²⁸Si in the d5/2–s1/2 shell model with pairing and quadrupole forces

²⁸Si is modelled as six protons and six neutrons outside an inert ¹⁶O core, in the finite basis of the orbits 0d5/2 and 1s1/2 at ε = 0 and 0.9 MeV. They interact only through isovector pairing of time-reversed states, with G = 0.8 MeV (so that a J = 0 pair in one orbit gains (j + ½)G), and the force −0.2 MeV·(r₁r₂/b²)² P₂(cos θ₁₂) between distinct nucleons, for oscillator orbitals of length b. Bound the ground-state energy E, the lowest of 110 levels.

After allowing for any numerical error, bounds are rounded outwards (lower ones down, upper ones up). Gaps come from the printed numbers.

Diagonal elements of the interaction V, in MeV:
d5/2–d5/2, J = 0…5: −2.96, −0.37, −0.06, 0.23, 0.28, −0.20
d5/2–s1/2, J = 2, 3: 0.08, −0.40 (T = 0) and −0.08, 0.40 (T = 1)
s1/2–s1/2, J = 0, 1: −0.80, 0
Between J = 0 pairs in d5/2, s1/2, V ≈ [−2.96, −2.08; −2.08, −0.80].

Average over all determinants of protons (d5/2)⁶, neutrons (d5/2)⁶. Pair counts times means of the unrounded V, isospin 0 then 1, are 21·(−0.080) + 45·(−0.048) for d5/2–d5/2. With Σε = 0, this centroid, which E can't exceed, is about −3.84.

H is the sum over 66 pairs of V + (ε₁ + ε₂)/11, whose lowest eigenvalues, with their (J, T), are at least −4.180 (0, 1), −0.693 (3, 0), −0.646 (1, 0), −0.430 (2, 1) and −0.201 (5, 0). So E ≥ 66·(−4.180) ≥ −275.88. By Yang's bound one pair state holds at most 12·6/(2·16) = 9/4 pairs, so filling the multiplets gives E ≥ (27/4)·(−4.180) + (63/4)·(−0.693) + (27/4)·(−0.646) + (135/4)·(−0.430) + 3·(−0.201) ≥ −58.61.

Minimizing ⟨H⟩ over two-body density matrices that obey necessary conditions gives a lower bound. Coupled to good angular momentum, the matrix has 16 entries. D, Q and G require ⟨O†O⟩ ≥ 0 for O = aa, a†a† and a†a, and T1 and T2 require ⟨O†O + OO†⟩ ≥ 0 for a†a†a† and a†a†a, in blocks labelled by the rank and isospin of O. Where a row's optimum clearly violates a block not yet imposed, one is named.
conditions | blocks, largest size | E ≥ | gap | violated eigenvalue | time
D | 8, 2 | −275.836 | 5408% | G(1, 0): −7.7 | 6 ms
DQ | 16, 2 | −23.600 | 300% | G(1, 0): −0.68 | 10 ms
DG | 20, 3 | −11.364 | 52% | Q(3, 0): −0.19 | 20 ms
DQG | 28, 3 | −9.812 | 21% | T2(3/2, 1/2): −0.054 | 20 ms
+T1 | 40, 6 | −9.812 | 21% | T2(3/2, 1/2): −0.054 | 30 ms
+T2 | 55, 18 | −8.860 | 1.7% | – | 60 ms
From above, Hartree–Fock (40 ms) gives −4.352 and diagonalization (110 states, 20 ms) gives −8.778. So −8.860 ≤ E ≤ −8.778 MeV, with the lower bound from the +T2 row, whose own certificate isn't printed. Gaps to that upper bound are shares of 4.938 MeV, the trial state's gain below the centroid.

In the trial state, the DQG certificate's squares make up its gap of 1.034 MeV (Q 67%, G 33%). Of its 12 G blocks, these matter most. Listed, from unrounded values, are the lowest eigenvalue at the DQ optimum, the MeV lost if the block is dropped, its squares' value in the trial state, and the main transitions in its leading square.
block | eigenvalue | loss | value | transitions
(1, 0) | −0.68 | 1.2 | 0.06 | 95% d5/2→d5/2, 5% s1/2→s1/2
(2, 0) | −0.54 | 0.68 | 0.09 | 66% s1/2→d5/2, 34% d5/2→s1/2
(3, 0) | −0.54 | 0.39 | 0.11 | 71% s1/2→d5/2, 28% d5/2→s1/2
(5, 0) | −0.44 | 0.19 | 0.08 | 100% d5/2→d5/2
(0, 1) | 0.44 | 0.096 | 0.01 | 79% d5/2→d5/2, 21% s1/2→s1/2

The orbits' occupations (uncertified), and the number of pairs in the fullest J = 0 isotriplet, with I the total spin:
optimum | d5/2 | s1/2 | pairs | ⟨I²⟩
DQ | 9.36 | 2.64 | 7.45 | −48.2
DQG | 9.78 | 2.22 | 3.68 | 0.0
+T1 | 9.78 | 2.22 | 3.68 | 0.0
+T2 | 10.02 | 1.98 | 3.54 | 0.1
Hartree–Fock | 10.54 | 1.46 | 2.48 | 7.7
diagonalization | 10.04 | 1.96 | 3.55 | 0

With ⟨H⟩ ≤ −8.77 added, the last rung proves that the lowest state has, on average, 9.63 to 10.41 nucleons in d5/2 and 1.59 to 2.37 in s1/2. So d5/2 holds at least 1.59 fewer than the 12 of simple filling.